Weighted Anderson clusters for the spin-(½, ½, ½, 3/2, ½, ½) Heisenberg meta-phenylene chain

Each cell n ∈ ℤ has spins aₙ, bₙ, cₙ, dₙ, fₙ and gₙ of lengths ½, ½, ½, 3/2, ½ and ½ (ħ = 1), and

H = Σₙ [−aₙ·bₙ − bₙ·cₙ − cₙ·fₙ − fₙ·gₙ − aₙ·dₙ − dₙ·gₙ + 1.5 gₙ·aₙ₊₁].

Bound the ground-state energy per cell, e, by sharing each coupling among its copies in a finite cluster, equally and then optimally.

Gaps and percentage ranges come from the printed, rounded bounds, and the ranges are rounded outwards (lower ends down, upper ends up).

If the translates of K add up to H, then e is at least K's lowest level. All bounds are verified and rounded outwards. On the consecutive sites a₁, b₁, c₁, d₁, f₁, g₁, a₂ (written a₁…a₂), equal shares give

K = −a₁·b₁ − b₁·c₁ − c₁·f₁ − f₁·g₁ − a₁·d₁ − d₁·g₁ + (3/2) g₁·a₂.

The sectors of K begin at −2.350 for total spin ½ (14 multiplets), −2.543 for 3/2 (20), −2.831 for 5/2 (15), −3.1924 for 7/2 (6) and −2.125 for 9/2 (1). So e ≥ −3.193.

On a₁…b₂, equal shares give

K = −(1/2) (a₁·b₁ + a₂·b₂) − b₁·c₁ − c₁·f₁ − f₁·g₁ − a₁·d₁ − d₁·g₁ + (3/2) g₁·a₂.

The lowest sectors of K begin at −2.669 for total spin 1 (34 multiplets), −2.890 for 2 (35), −3.172 for 3 (21) and −3.039 for 4 (7). So e ≥ −3.172.

The lowest multiplet has ⟨a₁·b₁⟩ = 0.249 and ⟨a₂·b₂⟩ = 0.216. To first order, moving part of a negative coupling to a copy with a lower mean raises the level. Optimizing and rounding gives

K = 0.25 a₁·b₁ − 1.25 a₂·b₂ − b₁·c₁ − c₁·f₁ − f₁·g₁ − a₁·d₁ − d₁·g₁ + 1.5 g₁·a₂.

The lowest sectors of K begin at −2.947 for total spin 0, −3.072 for 1, −3.157 for 2 and −3.155 for 3. So e ≥ −3.157.

Matrix-product states of bond dimension χ give e ≤ −3.033 (χ = 2), −3.048 (χ = 4), −3.053 (χ = 8), −3.055 (χ = 16) and −3.056 (χ = 32 to 48). For 11 of the 23 clusters tried, picked by their results, the table has the lower bound with equal shares, that level's total spin, and the bound with optimized shares. A gap is the distance to −3.056 as a fraction of |e| ≈ 3.056.

cluster | spins | states | equal shares | total spin | gap | optimized | gap | time
a₁…a₂ | 7 | 256 | −3.193 | 7/2 | 4.5% | −3.193 | 4.5% | 0.02 s
g₁…a₃ | 8 | 512 | −3.102 | 3 | 1.5% | −3.102 | 1.5% | 0.02 s
a₁…c₂ | 9 | 1024 | −3.172 | 5/2 | 3.8% | −3.156 | 3.3% | 0.04 s
f₁…a₃ | 9 | 1024 | −3.104 | 5/2 | 1.6% | −3.102 | 1.5% | 0.03 s
g₁…b₃ | 9 | 1024 | −3.104 | 5/2 | 1.6% | −3.102 | 1.5% | 0.04 s
b₁…d₂ | 9 | 2048 | −3.101 | ½ | 1.5% | −3.101 | 1.5% | 0.03 s
c₁…f₂ | 9 | 2048 | −3.101 | ½ | 1.5% | −3.101 | 1.5% | 0.03 s
d₁…g₂ | 9 | 2048 | −3.126 | 3/2 | 2.3% | −3.097 | 1.3% | 0.07 s
d₁…a₃ | 10 | 4096 | −3.125 | 1 | 2.3% | −3.094 | 1.2% | 0.1 s
a₁…f₂ | 11 | 8192 | −3.126 | ½ | 2.3% | −3.095 | 1.3% | 0.3 s
b₁…a₃ | 12 | 16384 | −3.126 | 0 | 2.3% | −3.094 | 1.2% | 0.9 s

So −3.094 ≤ e ≤ −3.056. The lower bound comes from the row b₁…a₃, whose shares are listed below. The cluster a₁…c₂, which cuts g₀·a₁ on the left and c₂·f₂, a₂·d₂ on the right, leaves an optimized gap of 0.100, which is 2.4 times the 0.041 of d₁…g₂, which cuts c₁·f₁, a₁·d₁ on the left and g₂·a₃ on the right.

On b₁…a₃, the rounded shares below, listed from left to right, prove e ≥ −3.094. At the optimum, some state of the lowest level gives all copies of a term one mean. The means are uncertified.

term | copies' means at equal shares | new shares | common mean at the optimum | trial state
aₙ·bₙ | 0.24 | −1 | 0.236 | 0.235
bₙ·cₙ | 0.25, 0.25 | −0.03, −0.97 | 0.249 | 0.249
cₙ·fₙ | 0.25, 0.25 | −0.57, −0.43 | 0.249 | 0.249
fₙ·gₙ | 0.24, 0.21 | −0.84, −0.16 | 0.236 | 0.235
aₙ·dₙ | 0.73 | −1 | 0.711 | 0.702
dₙ·gₙ | 0.73, 0.63 | −0.72, −0.28 | 0.710 | 0.702
gₙ·aₙ₊₁ | −0.43, −0.57 | 1.33, 0.17 | −0.468 | −0.455

The classical energy is −2.875, so fluctuations deepen it by 6.2 to 7.7%. Linear spin-wave theory gives −3.0138, above [−3.094, −3.056].

With coupling J on gₙ·aₙ₊₁, the cluster a₁…b₂ has these rounded best shares. The upper bounds use χ ≤ 16.

J | equal-share bound | shares of aₙ·bₙ | e ≥ | e ≤
0.375 | −2.633 | 0, −1 | −2.632 | −2.612
0.75 | −2.793 | 0, −1 | −2.789 | −2.743
2.25 | −3.609 | 0.2, −1.2 | −3.578 | −3.421
3 | −4.082 | 0.2, −1.2 | −4.036 | −3.827